A local energy with a node for a three-term power-law potential in three dimensions

(a) A particle in three dimensions has H = −∇² + V with V = r² + r/2 − 1/r (ħ²/2m = 1). E₀ < E₁ < … are its levels among radial states. Bound the excited level E₁.
(b) As in (a), with V = r² + r/2 − 2/r.
(c) As in (a), with V = r² + r/2 − 4/r.

Bounds are rounded outwards (lower ones down, upper ones up). Gaps and percentages come from the rounded numbers as printed.

(a) Here ∇²ψ = ψ″ + 2ψ′/r, with weight r².

Let ξ = P exp(−∫W dr) have one node. States that vanish at ξ's node form a subspace of codimension one, on which Barta's argument works on each side, so E₁ ≥ inf U with U = Hξ/ξ = V + div W − W² + (2WP′ − ∇²P)/P and div W = W′ + 2W/r. W is chosen to cancel the pole, and primes mean d/dr.

Take P = r − 1 and W = r. Then
  2WP′ − ∇²P = 2r − 2/r = (2 + 2/r)(r − 1)
  V + div W − W² = r/2 + 3 − 1/r
  U = r/2 + 5 + 1/r
  r(U − 32/5) = r²/2 − 7r/5 + 1 = (1/2)(r − 7/5)² + 1/50 ≥ 0
so E₁ ≥ 32/5 = 6.4.

Upper bound. The eigenvalues of H on any two-dimensional subspace, its Ritz values, lie above E₀ and E₁ in turn. Take φ = r^(3/2) e^(−5r/2) and the orthogonal χ = (r − 6/5)φ. Matrix elements are taken as (g, Hh) = ∫(g′h′ + Vgh). Averaging over the normalized φ², ⟨rⁿ⁺¹⟩/⟨rⁿ⟩ = (n + 6)/5, so ⟨1/r²⟩ = 5/4, ⟨1/r⟩ = 1, ⟨r⟩ = 6/5, ⟨r²⟩ = 42/25, ⟨r³⟩ = 336/125 and ⟨r⁴⟩ = 3024/625. Then
  (φ, Hφ) = ⟨r² + r/2 + 25/4 − 17/(2r) + 9/(4r²)⟩ = 42/25 + 3/5 + 25/4 − 17/2 + 45/16 = 1137/400
  (φ, Hχ) = ⟨r³ − 7r²/10 + 113r/20 − 37/2 + 279/(20r) − 27/(10r²)⟩ = 336/125 − 147/125 + 339/50 − 37/2 + 279/20 − 27/8 = 367/1000
  (χ, Hχ) = ⟨r⁴ − 19r³/10 + 649r²/100 − 1389r/50 + 833/20 − 531/(25r) + 81/(25r²)⟩ = 3024/625 − 3192/625 + 13629/1250 − 4167/125 + 833/20 − 531/25 + 81/20 = 1099/625
  ‖χ‖² = ⟨r² − 12r/5 + 36/25⟩ = 42/25 − 72/25 + 36/25 = 6/25
The Ritz values solve (E − 1137/400)(E − 1099/150) = 134689/240000, so E₀ ≤ 12203/2400 − √((5381/2400)² + 134689/240000) < 2.73 and E₁ ≤ 12203/2400 + √((5381/2400)² + 134689/240000) < 7.45.

So 6.40 ≤ E₁ ≤ 7.45, a gap of 23% of the spacing E₁ − E₀ (4.56). Numerically (uncertified) E₁ ≈ 6.836. On the same scale the lower bound misses it by 9.6%, and the upper by 13%.

(b) Take P = r − 1 and W = r. Then
  2WP′ − ∇²P = 2r − 2/r = (2 + 2/r)(r − 1)
  V + div W − W² = r/2 + 3 − 2/r
  U = r/2 + 5
  U − 5 = r/2 ≥ 0
so E₁ ≥ 5.

Take P = r − 15/16 and W = r + 31/240. Then
  2WP′ − ∇²P = 2r + 31/120 − 2/r = (2 + 32/(15r))(r − 15/16)
  V + div W − W² = 29r/120 + 171839/57600 − 209/(120r)
  U = 29r/120 + 287039/57600 + 47/(120r)
  r(U − 67/12) = 29r²/120 − 34561r/57600 + 47/120 = (29/120)(r − 5/4)² + 239r/57600 + 9/640 ≥ 0
so E₁ ≥ 67/12 > 5.58.

Upper bound. Take φ = r e^(−5r/2) and the orthogonal χ = (r − 1)φ. Averaging over the normalized φ², ⟨rⁿ⁺¹⟩/⟨rⁿ⟩ = (n + 5)/5, so ⟨1/r²⟩ = 25/12, ⟨1/r⟩ = 5/4, ⟨r⟩ = 1, ⟨r²⟩ = 6/5, ⟨r³⟩ = 42/25 and ⟨r⁴⟩ = 336/125. Then
  (φ, Hφ) = ⟨r² + r/2 + 25/4 − 7/r + 1/r²⟩ = 6/5 + 1/2 + 25/4 − 35/4 + 25/12 = 77/60
  (φ, Hχ) = ⟨r³ − r²/2 + 23r/4 − 63/4 + 9/r − 1/r²⟩ = 42/25 − 3/5 + 23/4 − 63/4 + 45/4 − 25/12 = 37/150
  (χ, Hχ) = ⟨r⁴ − 3r³/2 + 25r²/4 − 24r + 117/4 − 11/r + 1/r²⟩ = 336/125 − 63/25 + 15/2 − 24 + 117/4 − 55/4 + 25/12 = 1877/1500
  ‖χ‖² = ⟨r² − 2r + 1⟩ = 6/5 − 2 + 1 = 1/5
The Ritz values solve (E − 77/60)(E − 1877/300) = 1369/4500, so E₀ ≤ 377/100 − √((373/150)² + 1369/4500) < 1.23 and E₁ ≤ 377/100 + √((373/150)² + 1369/4500) < 6.32.

So 5.58 ≤ E₁ ≤ 6.32, a gap of 15% of the spacing E₁ − E₀ (4.99). Numerically (uncertified) E₁ ≈ 5.780. On the same scale the lower bounds 5.00 and 5.58 miss it by 16% and 4.0%, and the upper by 11%.

(c) Take P = r − 1/2 and W = 2. Then
  2WP′ − ∇²P = 4 − 2/r = (4/r)(r − 1/2)
  V + div W − W² = r² + r/2 − 4
  U = r² + r/2 − 4 + 4/r
  r(U − 5/4) = r³ + r²/2 − 21r/4 + 4 = (r − 7/6)²(r + 17/6) + 31/216 ≥ 0
so E₁ ≥ 5/4 = 1.25.

Take P = r − 3/4 and W = 7r/8 + 65/96. Then
  2WP′ − ∇²P = 7r/4 + 65/48 − 2/r = (7/4 + 8/(3r))(r − 3/4)
  V + div W − W² = 15r²/64 − 263r/384 + 19967/9216 − 127/(48r)
  U = 15r²/64 − 263r/384 + 36095/9216 + 1/(48r)
  r(U − 41/12) = 15r³/64 − 263r²/384 + 4607r/9216 + 1/48 = (r − 3/2)²(15r/64 + 1/108) + 31r²/3456 + r/3072 ≥ 0
so E₁ ≥ 41/12 > 3.41.

Upper bound. Take φ = √r·e^(−5r/2) and the orthogonal χ = (r − 4/5)φ. Averaging over the normalized φ², ⟨rⁿ⁺¹⟩/⟨rⁿ⟩ = (n + 4)/5, so ⟨1/r²⟩ = 25/6, ⟨1/r⟩ = 5/3, ⟨r⟩ = 4/5, ⟨r²⟩ = 4/5, ⟨r³⟩ = 24/25 and ⟨r⁴⟩ = 168/125. Then
  (φ, Hφ) = ⟨r² + r/2 + 25/4 − 13/(2r) + 1/(4r²)⟩ = 4/5 + 2/5 + 25/4 − 65/6 + 25/24 = −281/120
  (φ, Hχ) = ⟨r³ − 3r²/10 + 117r/20 − 14 + 119/(20r) − 1/(5r²)⟩ = 24/25 − 6/25 + 117/25 − 14 + 119/12 − 5/6 = 29/60
  (χ, Hχ) = ⟨r⁴ − 11r³/10 + 609r²/100 − 1059r/50 + 413/20 − 134/(25r) + 4/(25r²)⟩ = 168/125 − 132/125 + 609/125 − 2118/125 + 413/20 − 134/15 + 2/3 = 899/1500
  ‖χ‖² = ⟨r² − 8r/5 + 16/25⟩ = 4/5 − 32/25 + 16/25 = 4/25
The Ritz values solve (E + 281/120)(E − 899/240) = 841/576, so E₀ ≤ 337/480 − √((487/160)² + 841/576) < −2.57 and E₁ ≤ 337/480 + √((487/160)² + 841/576) < 3.98.

So 3.41 ≤ E₁ ≤ 3.98, a gap of 8.6% of the spacing E₁ − E₀ (6.59). Numerically (uncertified) E₁ ≈ 3.526. On the same scale the lower bounds 1.25 and 3.41 miss it by 35% and 1.8%, and the upper by 6.9%.